A renormalized lower bound for the spin-1 XXZ chain with single-ion anisotropy and a Dzyaloshinskii–Moriya term

Each site n ∈ ℤ has a spin Sₙ of length 1 (ħ = 1), and

H = Σₙ [SˣₙSˣₙ₊₁ + SʸₙSʸₙ₊₁ + 3 SᶻₙSᶻₙ₊₁ − (Sᶻₙ)² + SᶻₙSˣₙ₊₁ − SˣₙSᶻₙ₊₁].

Bound the ground-state energy per site, e, by consistent marginals that a matrix-product tensor compresses.

Bounds are rounded outwards (lower ones down, upper ones up). Gaps come from the printed numbers.

Turning every second spin by π about y makes the summand −SˣₙSˣₙ₊₁ + SʸₙSʸₙ₊₁ − 3 SᶻₙSᶻₙ₊₁ − (Sᶻₙ)² − SᶻₙSˣₙ₊₁ + SˣₙSᶻₙ₊₁, and all below is in that frame. Take the matrix-product state with A(+) = [[7, 0], [0, 0]], A(0) = [[0, 2], [2, 0]] and A(−) = [[0, 0], [0, 1]]. On the entries 11, 12, 22 of a symmetric M, its transfer map M → ΣAMAᵀ is [[49, 0, 4], [0, 4, 0], [4, 0, 1]], with leading eigenvalue 25 + 4√37 ≈ 49.33. Contracting with the fixed point [[0.924, 0], [0, 0.076]] (shown rounded) on both sides gives ⟨SˣₙSˣₙ₊₁⟩ = 0.0819, ⟨SʸₙSʸₙ₊₁⟩ = −0.0819, ⟨SᶻₙSᶻₙ₊₁⟩ = 0.9799, ⟨(Sᶻₙ)²⟩ = 0.9867, ⟨SᶻₙSˣₙ₊₁⟩ = 0.0000 and ⟨SˣₙSᶻₙ₊₁⟩ = 0.0000, so e ≤ −4.0902. Bond dimension χ = 16 gives e ≤ −4.09294. The best product state found has −4.00000, which puts the correlation energy at about 0.09294. Gaps to −4.09294, in brackets below, are fractions of that.

Minimizing the energy over density matrices of a window whose left and right marginals agree gives e ≥ −4.450 on 2 sites (384%), −4.110 on 3 (18%), −4.0995 on 4 (7.1%) and −4.09388 on 5 (1.0%), the last in 7 s.

Beyond four sites, keep only ω = (1⊗W⊗1)ρ(1⊗W⊗1)ᵀ, of side 9χ², where W sends the inner spins to the product of their matrices: ++ → [[49, 0], [0, 0]], +0 → [[0, 14], [0, 0]], +− → [[0, 0], [0, 0]], 0+ → [[0, 0], [14, 0]], 00 → [[4, 0], [0, 4]], 0− → [[0, 2], [0, 0]], −+ → [[0, 0], [0, 0]], −0 → [[0, 0], [2, 0]], −− → [[0, 0], [0, 1]], and so on. If R and L multiply in one more spin's matrix on the right and on the left, the next length's ω′ ⪰ 0 has tr_right ω′ = (1⊗R)ω(1⊗R)ᵀ and tr_left ω′ = (L⊗1)ω(L⊗1)ᵀ. The true state meets all these conditions whatever the tensor, so each entry below is a lower bound on e. A column ends when it stalls, closes the gap or grows costly.

sites | side of ρ | the tensor above | a χ = 3 tensor with energy −4.09285
6 | 729 | −4.09374 (0.86%), 0.2 s | −4.09339 (0.48%), 2 s
8 | 6561 | −4.09362 (0.73%), 0.3 s | −4.09325 (0.33%), 3 s
12 | 3¹² | −4.09362 (0.73%), 0.5 s | −4.09324 (0.32%), 8 s

Compression leaves a gap of 0.00030 at best in this table, 3.1 times smaller than the 0.00094 of five full sites. A random χ = 2 tensor gives −4.09381 (0.94%) on 12 sites. Altogether −4.09324 ≤ e ≤ −4.09294. The lower bound comes from the table's entry for 12 sites and χ = 3, and the upper from the state with χ = 16, by separate certificates that are not printed.

uncertified mean, in the turned frame | optimum on 12 sites, χ = 3 | a trial state of large χ
SˣₙSˣₙ₊₁ | 0.0948 | 0.0939
SʸₙSʸₙ₊₁ | −0.0954 | −0.0946
SᶻₙSᶻₙ₊₁ | 0.9727 | 0.9732
(Sᶻₙ)² | 0.9822 | 0.9825
SᶻₙSˣₙ₊₁ | 0.0014 | 0.0012
SˣₙSᶻₙ₊₁ | −0.0014 | −0.0012